Magnetization steps of spins 1/2 and 3/2 on a triangular trapezohedron

Sites 1…6 have spin s = 1/2; sites 7, 8 have spin s = 3/2. H = Σ J Sᵢ·Sⱼ over 12 bonds:
J = 1 on 1–2, 1–6, 1–7, 2–3, 2–8, 3–4, 3–7, 4–5, 4–8, 5–6, 5–7, 6–8
Bound the lowest energy E(S) of each total spin. With M the total Sᶻ, which M are provably the ground state's in H − hM?

Bounds on E(S) are rounded outwards (lower ones down, upper ones up), and the largest ε is rounded up. Gaps, steps and percentages come from the printed numbers.

The polarized state has E(6) = 6×0.25 + 6×0.75 = 6. A magnon Σ uᵢS⁻ᵢ lowers this by ε if εuᵢ = Σⱼ J sⱼ(uᵢ − uⱼ). Here Σⱼ J sⱼ is 2.5 on {1…6} and 1.5 on {7,8}, which leads to ε(ε − 2)²(ε − 3)³(ε² − 5ε + 3) = 0. The largest ε is the top root of ε² − 5ε + 3, just under 4.3028. With each spin split into 2s spins 1/2, magnons are bosons whose hard cores and SᶻSᶻ repulsion (J > 0) only raise the energy, so E(6 − k) ≥ 6 − 4.3028k, and ε is the saturation field.

For S = 4, split H − (48/11)M into solvable pieces, whose minima add up to a lower bound. S(A) sums the spins on the sites A, and a ⊗ b → c gives the sizes of two spins and of their sum. M′ is a piece's own M:
  S₁·S₂ − M′ is least at 1/2 ⊗ 1/2 → 0: −3/4 − 1×0 = −3/4; likewise S₁·S₆, S₂·S₃, S₃·S₄, S₄·S₅ and S₅·S₆
  (3/11) S₁·S₇ − (6/11)M′ is least at 1/2 ⊗ 3/2 → 1: (3/11)×(−5/4) − (6/11)×1 = −39/44; likewise S₂·S₈, S₃·S₇, S₄·S₈, S₅·S₇ and S₆·S₈
  (4/11) S₇·S(1,3) − (10/11)M′ is least at 3/2 ⊗ 1 → 3/2: (4/11)×(−1) − (10/11)×(3/2) = −19/11; likewise S₇·S(1,5), S₇·S(3,5), S₈·S(2,4), S₈·S(2,6) and S₈·S(4,6)
Bonds in several pieces get their full J: 2×4/11 + 3/11 = 1 on 1–7 (and bonds equivalent by symmetry). The pieces' fields total 2×1 + 2×10/11 + 6/11 = 48/11 on 1…6; 3×10/11 + 3×6/11 = 48/11 on 7, 8. The sum is −6×3/4 − 6×39/44 − 6×19/11 = −222/11, so at M = S, E(S) ≥ −222/11 + (48/11)S.

A moment bound minimizes ⟨H⟩ requiring only ⟨O†O⟩ ≥ 0 for spin polynomials O of a given degree (at degree 3, scalars and vectors on connected sites), and that S² acts as S(S+1) in the moments used. From degree 2 it also uses two facts about a sector's lowest state: ⟨[H, Sᵢ·Sⱼ×Sₖ]⟩ = 0, and ⟨[O, [H, O]]⟩ ≥ 0 for O = Σ c Sᵢ·Sⱼ. At S = 4 the sizes are 6 (<0.1 s), 41 (<0.1 s) and 122 (0.1 s) moments. Certified bounds on E(S), with the pieces retuned for each S:
S | multiplets | magnons ≥ | pieces ≥ | degree 1 ≥ | degree 2 ≥ | degree 3 ≥ | trial ≤
5 | 7 | 1.697 | 1.636 | −4.342 | 1.662 | 1.697 | 1.698
4 | 22 | −2.606 | −2.728 | −7.856 | −2.003 | −1.949 | −1.946
3 | 42 | −6.909 | −6.000 | −10.610 | −4.823 | −4.761 | −4.748
2 | 55 | −11.212 | −8.000 | −12.623 | −6.808 | −6.756 | −6.746
1 | 49 | −15.514 | −8.500 | −13.927 | −7.987 | −7.947 | −7.940
0 | 20 | −19.817 | −9.000 | −14.563 | −8.474 | −8.462 | −8.461

Relative to the spectrum's width, about 6 + 8.461 = 14.461, the worst gaps to the trial energies are 79% for magnons (at S = 0), 8.7% for pieces (at S = 2), 42% for degree 1 (at S = 0), 0.52% for degree 2 (at S = 3) and 0.090% for degree 3 (at S = 3).

M = S is lowest wherever its trial energy − hS is below the lower bound − hS′ of every other spin S′. That proves these steps below saturation:
  M = 0 between h = 0 and −7.947 + 8.461 = 0.514
  M = 1 between h = −7.94 + 8.462 = 0.522 and −6.756 + 7.94 = 1.184
  M = 2 between h = −6.746 + 7.947 = 1.201 and −4.761 + 6.746 = 1.985
  M = 3 between h = −4.748 + 6.756 = 2.008 and −1.949 + 4.748 = 2.799
  M = 4 between h = −1.946 + 4.761 = 2.815 and 1.697 + 1.946 = 3.643
  M = 5 between h = 1.698 + 1.949 = 3.647 and 6 − 1.698 = 4.302
The widest of these, at 2/3 of the full M, spans 19% of the saturation field. The graph is bipartite, so Lieb–Mattis gives S = 0 at h = 0 without any numerics.